A Landau-level droplet of six bosons at L = 28 with V₀, V₂ and V₄ repulsion: bounds from smaller clusters

Six bosons in the plane are restricted to one Landau level, with orbitals of angular momentum 0, 1, 2, … and total angular momentum L = 28, which leaves 931 states. A pair of relative angular momentum m (even) has the energy V_m = 1 at m = 0, 0.5 at m = 2, 0.25 at m = 4 and 0 beyond. Bound the least interaction energy E.

Bounds are rounded outwards (lower ones down, upper ones up), the certificate's constant down, and the first term of each S(x) up. Gaps come from the printed numbers.

The energy is Σ V_m n_m, where n_m ≥ 0 is the mean number of pairs with that m, so conditions on the n_m bound it from below. The m of the 15 pairs sum to 6/2 times the part of L that isn't in the centre of mass, so Σ m n_m ≤ 6·28/2 = 84, a mean m ≤ 28/5. The optimum, on the convex hull of V_m, is n₂ = 1.5 and n₆ = 13.5, with V₂ = 0.5 and V₆ = 0, so E ≥ 1.5·0.5 + 13.5·0 → 0.75.

The guiding-centre structure factor at wave number √x is a mean square. Averaged over directions, that says S(x) = 3 exp(x/2) + Σ n_m L_m(x) ≥ 0, with Laguerre's L_m. With the first term rounded up, that optimum has S(0.6) ≈ 4.05 + 1.5·(−0.020) + 13.5·(−0.543) ≈ −3.3. Imposing it at 19 points up to x = 5 gives 2.23, at n₀ ≈ 2.23, n₆ ≈ 11.85 and n₁₄ ≈ 0.923 (rounded afterwards). The rounded certificate is V_m ≥ 0.517 − 0.0425 m + 0.483 L_m(0.6) for m = 0, 2, …, 28, so E ≥ 15·0.517 − 0.0425·84 − 0.483·4.05 ≥ 2.22. The unrounded certificate, which isn't printed, proves the stronger 2.23.

Clusters give another bound. Let e_k(M) be the least energy of k particles with angular momentum M. Any k of the six have the same energy per pair as the whole, and a mean internal M ≤ 28(k − 1)/5, so the lower convex hull of e_k over all M ≤ 28 bounds that energy. Only M near the mean are listed, but the hull also takes in the others, bounded by diagonalization or by the hull for k − 1.
k = 3, mean M ≤ 56/5: for M = 7 to 16, e₃ ≥ 1.1249, 0.8437, 0.5856, 0.5856, 0.5833, 0.2267, 0.2267, 0.2267, 0.0532, 0.0532. The hull rests on M = 9 and 12, so E ≥ (15/3)·[(4/15)·0.5856 + (11/15)·0.2267] ≥ 1.61.
k = 4, mean M ≤ 84/5: for M = 12 to 21, e₄ ≥ 1.669, 1.669, 1.4866, 1.2941, 1.0911, 1.0911, 0.9792, 0.9094, 0.6552, 0.6552. The hull rests on M = 16 and 20, so E ≥ (15/6)·[(4/5)·1.0911 + (1/5)·0.6552] ≥ 2.50.
k = 5, mean M ≤ 112/5: for M = 18 to 27, e₅ ≥ 2.6609, 2.6041, 2.301, 2.2453, 2.1522, 1.9758, 1.8462, 1.694, 1.6693, 1.6146. The hull rests on M = 20 and 25, so E ≥ (15/10)·[(13/25)·2.301 + (12/25)·1.694] ≥ 3.01.

From above, the best single configuration, in the orbitals 0¹ 4³ 8² (exponents are occupations), has n₀, n₂, …, n₁₄ ≈ 2.86, 3.35, 2.82, 2.21, 1.76, 0.16, 1.53, 0.10 and, from all its unrounded n_m, E ≤ 5.24. Diagonalization gives 1.53, 2.42, 2.14, 4.50, 2.43, 0.73, 0.58, 0.43 and E ≤ 3.28.
bound | largest matrix | E ≥ | gap/3.28 | time
pairs | 1 | 0.75 | 77% | –
pairs and S(x) | 1 | 2.23 | 32% | 7 ms
k = 3 | 30 | 1.61 | 51% | 10 ms
k = 4 | 206 | 2.50 | 24% | 40 ms
k = 5 | 540 | 3.01 | 8.2% | 0.2 s

For L = 25 to 30, the best of these methods, rerun at each L, put E in [3.45, 3.91], [3.30, 3.61], [3.16, 3.51], [3.01, 3.28], [2.86, 3.28], [2.72, 3.00].